Using the spin of an open shell in a 2-RDM bound: 7 electrons in 6 orbitals of the cyanomethyl radical with its C1–C2–N angle at 80°

The cyanomethyl radical (C₂H₂N, SMILES [CH2]C#N, with its heavy atoms numbered from the left), with its C1–C2–N angle set to 80°. Bond lengths in Å: C1–C2 1.35; C2–N 1.16. We keep 7 electrons in 6 localized ROHF/6-31G orbitals of the doublet, and freeze the other 14. Filled in the mean field: 1 = σ(C1–C2–N), 2 = sp(N), 3 = π(C2–N). Half filled: 4 = p(C1) − p(N). Empty: 5 = π*(C2–N), 6 = σ*(C1–C2).

H = Σ h_pq E_pq + ½ Σ (pq|rs)(E_pq E_rs − δ_qr E_ps), where E_pq = a_p†a_q + b_p†b_q, and a and b annihilate up and down electrons. Our bounds are for this finite model, defined by these rounded integrals, with h_pq = h_qp, (pq|rs) = (qp|rs) = (rs|pq) and all others zero. Repulsion integrals under 6 were replaced by their mean field. All energies are in millihartree.
h11 = −3668, h22 = −3474, h33 = −3258, h44 = −2584, h55 = −2613, h66 = −2244, h12 = −1, h16 = −4, h26 = 3, h34 = 181, h35 = 213, h45 = −194
(11|11) = 671, (11|22) = 368, (11|33) = 445, (11|44) = 463, (11|55) = 478, (11|66) = 621, (22|22) = 778, (22|33) = 507, (22|44) = 330, (22|55) = 410, (22|66) = 308, (33|33) = 512, (33|44) = 366, (33|55) = 472, (33|66) = 408, (44|44) = 505, (44|55) = 352, (44|66) = 456, (55|55) = 539, (55|66) = 481, (66|66) = 633
(12|12) = 14, (13|13) = 26, (14|14) = 32, (15|15) = 17, (16|16) = 130, (23|23) = 51, (24|24) = 18, (25|25) = 32, (34|34) = 71, (35|35) = 114, (36|36) = 11, (45|45) = 42, (46|46) = 24, (56|56) = 27
(11|12) = −18, (11|16) = 12, (11|26) = 10, (11|34) = 33, (11|35) = 35, (11|45) = −10, (22|12) = 20, (22|16) = −10, (22|26) = −22, (22|34) = −120, (22|35) = −134, (22|45) = 86, (33|16) = −30, (33|34) = −71, (33|35) = −40, (33|45) = 53, (44|16) = 84, (44|34) = 54, (44|35) = −31, (44|45) = −47, (55|12) = −8, (55|16) = −75, (55|34) = −32, (55|35) = 58, (55|45) = 33, (66|12) = −19, (66|26) = 11, (66|34) = 49, (66|35) = 66, (66|45) = −28
(12|35) = −13, (13|14) = 19, (13|15) = 8, (13|23) = 6, (13|24) = −6, (13|25) = −9, (13|46) = 13, (13|56) = −20, (14|46) = 24, (14|56) = −15, (15|36) = −12, (15|56) = −17, (16|26) = −7, (16|34) = 35, (16|35) = −51, (16|45) = −35, (23|24) = −29, (23|25) = −38, (24|25) = 23, (26|35) = 10, (34|35) = 42, (34|45) = −50, (35|45) = −21, (36|46) = 8, (36|56) = 11, (46|56) = −8

How cheaply can we narrow the window on the energy E of the lowest doublet, and how much comes from its spin alone? The variational 2-RDM (two-electron reduced density matrix) lower bound, or bootstrap, is a semidefinite program. Its unknowns are the one- and two-body moments (expectation values), and it minimizes ⟨H⟩ under conditions that the true state meets. The moments that it finds, the minimizer, need not be those of any state. They can be taken real, and averaged over spin rotations and the changes of orbitals' signs that leave H unchanged. For an open shell, averaging over rotations makes the program smaller but the bound weaker. We start with the sum rules ⟨N⟩ = 7, ⟨E_pq N⟩ = 7⟨E_pq⟩ and ⟨S²⟩ = ¾, and with ⟨O†O⟩ ≥ 0 for every O that removes two electrons (the P condition), adds two (Q) or moves one (G). Our plan from the start is to take the state with Sz = S in place of the average over rotations. In the first step we compare that with some cheap conditions, and then we set a target for the gap. At each later step we try further conditions, going on to larger ones, up to a limit, if none gains much. We shortlist them by their results, and from that list keep the cheapest that meets the target, or else the cheapest that gains at least nine tenths as much as the best.

For orbital 1, say, α1 = a1†a1, β1 = b1†b1, α1′ = 1 − α1, n1 = E11, m1 = 2 − n1, S1 is its spin, and s1 and d1 project on single and double occupation. A configuration lists the number of electrons in each orbital. The upper bound comes from a trial state, here the lowest doublet eigenvector, at −14167.166. Its main configurations, with their weights rounded down, are 222100 95.3%, 221110 1.9%, 220120 1.1%, 221200 0.32%, 022102 0.24%, 121111 0.20%. Numbers are computed in floating point unless they are called proved. Proved bounds are rounded outwards. Unproved energies and gains can be off by 1 in their last digit, as we round them so that they add up. Working uses the printed numbers, an expectation value given without working uses the unrounded moments, and a 0 may be a small number rounded.

Step 1. P, Q and G give −14173.298, which leaves a gap of 6.132. We show a few of the moments, rounded, in units of 10⁻⁴. We mostly pick ones that differ a lot from the trial state's, or that a test below depends on.
moment | meaning | trial state | minimizer
d5 | π*(C2–N) doubly occupied | 124 | 178
d6 | σ*(C1–C2) doubly occupied | 26 | 44
m1m3 | holes in σ(C1–C2–N) times holes in π(C2–N) | 32 | 116
m1n6 | holes in σ(C1–C2–N) times electrons in σ*(C1–C2) | 146 | 215
S1·S5 | spin correlation of σ(C1–C2–N) and π*(C2–N) | 5 | 19
S3·S4 | spin correlation of π(C2–N) and orbital 4 | −49 | −16
E53² | a pair from π(C2–N) to π*(C2–N) | −2084 | −2351
Against the trial state, the minimizer changes the terms of H that move no electrons by +6.37. Among the others, it saves most on moving a pair from π(C2–N) to π*(C2–N) (−3.04), then two electrons from σ(C1–C2–N) and π(C2–N) to π*(C2–N) and σ*(C1–C2) (−2.41), then an electron from σ(C1–C2–N) to σ*(C1–C2) (−1.91).

To find the numbered tests, we scan thousands of simple inequalities and equations at the minimizer, and pick a few that it breaks, favouring short ones with a large estimated gain.

Erdahl's T2 condition is ⟨O†O + OO†⟩ ≥ 0 for any sum O of products of a creator followed by two annihilators. The three-body terms cancel.
(1) This tests the amplitude for moving two electrons from σ(C1–C2–N) and π*(C2–N) to π(C2–N) and σ*(C1–C2) with the T2 operators u = E36a1, v = E31a6 and w = E56a6, writing (u,v) for ⟨u†v + vu†⟩.
(u,u) = ⟨m1 − ½ m1m3 − ½ m1n6 + ½ m3n6 − 2 S3·S6⟩ = 131 − ½(116) − ½(215) + ½(99) − 2(14) = −13, which is already impossible
(v,v) = ⟨m1 − ½ m1m3 − ½ m1n6 + ½ m3n6 − 2 S1·S3⟩ = 131 − ½(116) − ½(215) + ½(99) − 2(−19) = 53
(w,w) = ⟨½ n5 + d6 − ½ n5n6⟩ = ½(539) + 44 − ½(96) = 265.5
(u,v) = ⟨−½ m1 + ¼ m1m3 + ¼ m1n6 − ¼ m3n6 + S1·S3 − S1·S6 + S3·S6⟩ = −½(131) + ¼(116) + ¼(215) − ¼(99) + (−19) − (−34) + 14 = 21.5
(u,w) = ⟨−½ E31E65 − ½ E61E35⟩ = −½(213) − ½(−146) = −33.5
(v,w) = ⟨½ E31E65⟩ = ½(213) = 106.5
For O = 3u − 2v + w, (O,O) = 9(−13) + 4(53) + 265.5 − 12(21.5) + 6(−33.5) − 4(106.5) = −524.5, which is impossible. The trial state gives 109.

(2) The spin of π*(C2–N) can couple to σ(C1–C2–N) only while that holds one electron, and S1·S5 is −¾ in a singlet and ¼ in a triplet. So S1·S5 ≤ ¼ s1.
⟨¼ s1 − S1·S5⟩ = ¼(52) − 19 = −6, which is impossible. The trial state gives 6.1. Mixing in 6/12.1 ≈ 50% of the trial state would repair it, so alone it can close at most that much of the gap.

(3) W = S1·S6 − S3·S6 vanishes unless σ*(C1–C2) has an unpaired electron. If only orbital 1 has one too, W ≥ −¾, and if only 3 has, W ≥ −¼. If both have, W is 0 in the quartet and ±½√3 in the doublets. So, rounding down, W ≥ −⅞ s6.
⟨⅞ s6 + S1·S6 − S3·S6⟩ = ⅞(43) + (−34) − 14 ≈ −10.4, which is impossible. The trial state gives 12.6. So alone it can close at most 10.4/23 ≈ 45% of the gap.

T1 is like T2, but for products of three annihilators. Braces limit O to some orbitals. Doublet or quartet limits O to that spin. We can ask that a few orbitals have a positive reduced density matrix, with only the electron numbers and spins that the other orbitals can complete. Its higher moments are new unknowns, shared with any other condition on those orbitals.
A condition's cost is its number of Lagrange multipliers: one for an equation or inequality, and r(r + 1)/2 for each spin block with r rows, which makes 2034 for P, Q and G. Its least eigenvalue is that of its matrix at the current minimizer, in the moments' units, with a row for each distinct product of operators. Its gain is the rise in the bound when we add it and solve again. A density matrix has a row for each allowed state. Higher moments are chosen to make the least eigenvalue as large as possible, even where kept conditions share them.
Instead of averaging over rotations, we can take the member |ψ⟩ of the multiplet with Sz = S. Its up and down moments are then separate unknowns, the sum rules say that N↑ − 4, N↓ − 3 and S₊ = Σ a_p†b_p annihilate it, and each block has one change in Sz instead of one spin.
To search for good orbitals for a type of condition, we estimate the gains of many choices, solve with up to three of the most promising, and list the best. Other candidates may just take the orbitals of a numbered test. In all we solve with 14 conditions, and list 9.
condition | cost | least eigenvalue | gain
(3) alone | 1 | – | 0.039
(2) alone | 1 | – | 0.028
(1) with any coefficients | 6 | −38 | 0.160
(2) for every choice of orbitals | 30 | – | 0.049
density matrix of {3,4,5} | 104 | −6.8 | 2.016
(3) for every choice of orbitals | 120 | – | 0.105
T2 on {3,4,5} | 423 | −88 | 1.706
doublet T1 on {1,3,4,5,6} | 820 | −60 | 4.412
P, Q and G for Sz = S | 5772 | – | 4.782
Taking Sz = S gains most in this table, but we put a low cap on the others' cost. Adding all of T1 instead would gain 5.079 at a cost of 2695. As planned, we take Sz = S from now on, and the gap falls to 1.350. We set a target of 0.3.

Step 2.
moment | meaning | trial state | minimizer
m1n6 | holes in σ(C1–C2–N) times electrons in σ*(C1–C2) | 146 | 172
n5n6 | electrons in π*(C2–N) times electrons in σ*(C1–C2) | 34 | 60
α3 − β3 | spin density of π(C2–N) | 230 | 235
α4 − β4 | spin density of orbital 4 | 9651 | 9641
E61² | a pair from σ(C1–C2–N) to σ*(C1–C2) | −999 | −1088

(4) This tests the amplitude for moving two electrons from σ(C1–C2–N) and π*(C2–N) to π(C2–N) and σ*(C1–C2) with the T2 operators u = b3†b1b6, v = a6†a5b6 and w = a5†a6b6.
(u,u) = ⟨β1β3′β6 + β1′β3β6′⟩ = ⟨β1′ − β1′β3′ − β1′β6 + β3′β6⟩ = 54 − 21 − 50 + 17 = 0
(v,v) = ⟨α5α6′β6 + α5′α6β6′⟩ = ⟨α6 − α5α6 + α5β6 − α6β6⟩ = 55 − 20 + 16 − 34 = 17
(w,w) = ⟨α5′α6β6 + α5α6′β6′⟩ = ⟨α5 − α5α6 − α5β6 + α6β6⟩ = 322 − 20 − 16 + 34 = 320
(u,v) = ⟨a6†b1†b3a5⟩ = 8
(u,w) = ⟨a6†b3†b1a5⟩ = 42
(v,w) = 0
For O = 6u − 2v − w, (O,O) = 36(0) + 4(17) + 320 − 24(8) − 12(42) + 4(0) = −308, which is impossible. The trial state gives 144. So alone it can close at most 308/452 ≈ 68% of the gap.

(5) X = β4 + β6 − β1′ takes integer values, so X(X − 1) ≥ 0.
⟨½X(X − 1)⟩ = ⟨β1′ − β1′β4 − β1′β6 + β4β6⟩ = 54 − 19 − 50 + 10 = −5, which is impossible. The trial state gives 1.5. So alone it can close at most 5/6.5 ≈ 77% of the gap.

(6) In a doublet, the spins of σ(C1–C2–N) and σ*(C1–C2) are correlated equally along every axis, since 3 S1z S6z − S1·S6 has spin 2, which can't couple ½ to ½.
⟨3 S1z S6z − S1·S6⟩ = ⟨−½ α1′α6 + ½ β1′α6 + ½ α1′β6 + a1†b6†b1a6 − ½ β1′β6⟩ = −½(51) + ½(39) + ½(32) + 13 − ½(50) = −2, which is impossible.

Three sets in braces give the orbitals for each of O's three factors. Spin-resolved P, Q and G count only the part of O|ψ⟩ whose spin equals its Sz = M ≥ 0. With O′ = [S₊, O] and O″ = [S₊, O′], its squared norm is ⟨O†O⟩ − ⟨O′†O′⟩/(2M + 2) + ⟨O″†O″⟩/(2(2M + 2)(2M + 3)). The quadrupole sum rules say that all two-body operators of spin 2 have zero expectation in a doublet.
We solve with 14 conditions, and list 11.
condition | cost | least eigenvalue | gain
(4) alone | 1 | – | 0.050
(5) alone | 1 | – | 0.035
T1 on {1,4,6} | 92 | −4.6 | 0.093
quadrupole sum rules | 120 | – | 0.163
density matrix of {1,4,6} | 218 | – | 0.219
T2 on {3,4,5}†{1,6}{1,6} | 252 | −9.4 | 0.298
T2 on {3,5,6}†{6}{1,5,6} | 504 | −9.2 | 0.198
spin-resolved Q | 786 | −6.5 | 0.052
spin-resolved P | 786 | −8.3 | 0.048
T1 on {1,6}{1,4,6}{3,4,5} | 926 | −9.7 | 0.537
spin-resolved G | 3294 | −11 | 0.313
We keep T1 on {1,6}{1,4,6}{3,4,5}, and the gap falls to 0.813.

Step 3.
moment | meaning | trial state | minimizer
m1m3 | holes in σ(C1–C2–N) times holes in π(C2–N) | 32 | 47
n5n6 | electrons in π*(C2–N) times electrons in σ*(C1–C2) | 34 | 56
α4 − β4 | spin density of orbital 4 | 9651 | 9645
α5 − β5 | spin density of π*(C2–N) | 110 | 112
E61² | a pair from σ(C1–C2–N) to σ*(C1–C2) | −999 | −1025

(7) X = α1′ + β4 + β5 − β3′ − α6 takes integer values, so X(X − 1) ≥ 0.
⟨½X(X − 1)⟩ = ⟨β3′ + α6 − α1′β3′ + α1′β4 + α1′β5 − α1′α6 − β3′β4 − β3′β5 + β3′α6 + β4β5 − β4α6 − β5α6⟩ = −1.6, which is impossible. The trial state gives 3.3. So alone it can close at most 1.6/4.9 ≈ 33% of the gap.

(8) This tests the amplitude for moving two electrons from π(C2–N) and π*(C2–N) to σ(C1–C2–N) and σ*(C1–C2) with the T2 operators u = b3†a1a6, v = b6†a5a6 and w = b1†a3a6.
(u,u) = ⟨α1β3′α6 + α1′β3α6′⟩ = ⟨α1′ − α1′β3′ − α1′α6 + β3′α6⟩ = 48 − 17 − 47 + 16 = 0
(v,v) = ⟨α5α6β6′ + α5′α6′β6⟩ = ⟨β6 + α5α6 − α5β6 − α6β6⟩ = 49 + 15 − 19 − 28 = 17
(w,w) = ⟨β1′α3α6 + β1α3′α6′⟩ = ⟨α3′ − β1′α3′ + β1′α6 − α3′α6⟩ = 155 − 10 + 35 − 7 = 173
(u,v) = ⟨−a1†b6†b3a5⟩ = −7
(u,w) = ⟨−a3†b3†b1a1⟩ = −17
(v,w) = ⟨−a3†b6†b1a5⟩ = 13
For O = 14u + 4v + w, (O,O) = 196(0) + 16(17) + 173 + 112(−7) + 28(−17) + 8(13) = −711, which is impossible. The trial state gives 166. So alone it can close at most 711/877 ≈ 81% of the gap.

We solve with 21 conditions, and list 12. From a long list like this one we also drop some at random, but never the best of all.
condition | cost | least eigenvalue | gain
(8) alone | 1 | – | 0.040
(7) alone | 1 | – | 0.009
quadrupole sum rules | 120 | – | 0.054
T2 on {3,4,5}†{1,6}{1,6} | 252 | −2.4 | 0.047
density matrices of all pairs | 390 | – | 0.010
spin-resolved Q | 786 | −1.3 | 0.006
spin-resolved P | 786 | −1.0 | 0.010
T2 on {1,3,6}†{6}{1,3,5} | 846 | −3.5 | 0.044
T2 on {1,2,6}†{3,4,5}{3,4,5} | 1422 | −5.8 | 0.131
T1 on {4,5,6}{1,3,4,6}{1,3,5,6} | 2462 | −5.8 | 0.377
T1 on {1,3,4,5,6} | 2660 | −5.8 | 0.384
spin-resolved G | 3294 | −3.9 | 0.129
We keep T1 on {4,5,6}{1,3,4,6}{1,3,5,6}, and the gap falls to 0.436.

Step 4.
moment | meaning | trial state | minimizer
m2n6 | holes in sp(N) times electrons in σ*(C1–C2) | 1 | 10
α4 − β4 | spin density of orbital 4 | 9651 | 9645
α5 − β5 | spin density of π*(C2–N) | 110 | 112
S1·S2 | spin correlation of σ(C1–C2–N) and sp(N) | 0 | 1
E62E53 | electrons from sp(N) to σ*(C1–C2) and from π(C2–N) to π*(C2–N) | −187 | −332
Against the trial state, the minimizer changes the terms of H that move no electrons by +0.94. Among the others, it saves most on moving two electrons from sp(N) and π(C2–N) to π*(C2–N) and σ*(C1–C2) (−0.29), then a pair from σ(C1–C2–N) to σ*(C1–C2) (−0.20), then an electron from π(C2–N) to π*(C2–N) (−0.19).

T2′ extends T2 by letting each of its two squares add its own single annihilators, on any of the same orbitals, to O.
(9) This tests the amplitude for moving an electron from σ(C1–C2–N) to sp(N) with the T2′ operators u = b2†b1a2, v = α2′a1, w = β2′a1 and x = β6a2.
(u,u) = ⟨β1α2β2′ + β1′α2′β2⟩ = ⟨β2′ + β1′α2′ − β1′β2′ − α2′β2′⟩ = 8 + 1 − 4 − 6 = −1, which is already impossible
(v,v) = ⟨α1α2′ + α1′α2′⟩ = ⟨α2′⟩ = 6
(w,w) = ⟨α1β2′ + α1′β2′⟩ = ⟨β2′⟩ = 8
(x,x) = ⟨α2β6 + α2′β6⟩ = ⟨β6⟩ = 48
(u,v) = ⟨a1†b2†b1a2⟩ = −1
(u,w) = ⟨−a1†b2†b1a2⟩ = 1
(u,x) = ⟨b2†b1β6⟩ = 6
(v,w) = ⟨α2′β2′⟩ = 6
(v,x) = ⟨a2†a1β6⟩ = 1
(w,x) = 0
For O = 8u + 2v − 2w − x, (O,O) = 64(−1) + 4(6) + 4(8) + 48 + 32(−1) − 32(1) − 16(6) − 8(6) − 4(1) + 4(0) = −172, which is impossible. The trial state gives 38.

We solve with 16 conditions, and list 12.
condition | cost | least eigenvalue | gain
quadrupole sum rules | 120 | – | 0.026
density matrix of {1,2,6} | 218 | – | 0.027
T1 on {6}{1,2,3,4}{1,2,3,4,6} | 744 | −0.95 | 0.019
spin-resolved Q | 786 | −1.4 | 0.009
spin-resolved P | 786 | −0.21 | 0.002
T2′ on {1,2,6} | 1896 | −3.5 | 0.020
T1 on {1,2,4,5,6} | 2660 | −1.5 | 0.037
T1 on {1,3,4,5,6} | 2660 | −0.45 | 0.007
spin-resolved G | 3294 | −2.5 | 0.046
all of T1 | 8610 | −3.6 | 0.221
T2′ on {1,2,4,6} | 9912 | −3.6 | 0.023
T2 on {1,2,3,4}†{1,2,6}{1,3,4,6} | 14904 | −3.0 | 0.030
The last addition has cut the gain of T1 on {1,3,4,5,6} from 0.384 to 0.007. We keep all of T1, and the gap falls to 0.215.

That meets the target. All three spin-resolved conditions and the quadrupole sum rules, in place of our additions, would leave 0.877. Leaving out each addition in turn would lose 0.000, 0.000 and 0.221. So T1 on {4,5,6}{1,3,4,6}{1,3,5,6}, the costliest that the target can spare, could now be dropped, which would save 2462 and leave a gap of 0.215. For comparison, P, Q and G for Sz = S would leave 0.023 with all of T2′ at a cost of 109632.

For the conditions that we kept, the Lagrange multipliers write H as a constant plus terms with nonnegative expectation values (a sum-of-squares certificate, too long to print). Rounding them and the trial state, checking in exact arithmetic and rounding the result outwards proves −14167.382 ≤ E ≤ −14167.166.
Evaluating the certificate in the trial state shows where the remaining gap is, rounded so as to add up: 0.008 in P, 0.013 in Q, 0.118 in G and 0.076 in all of T1. The other conditions have under 0.001 each.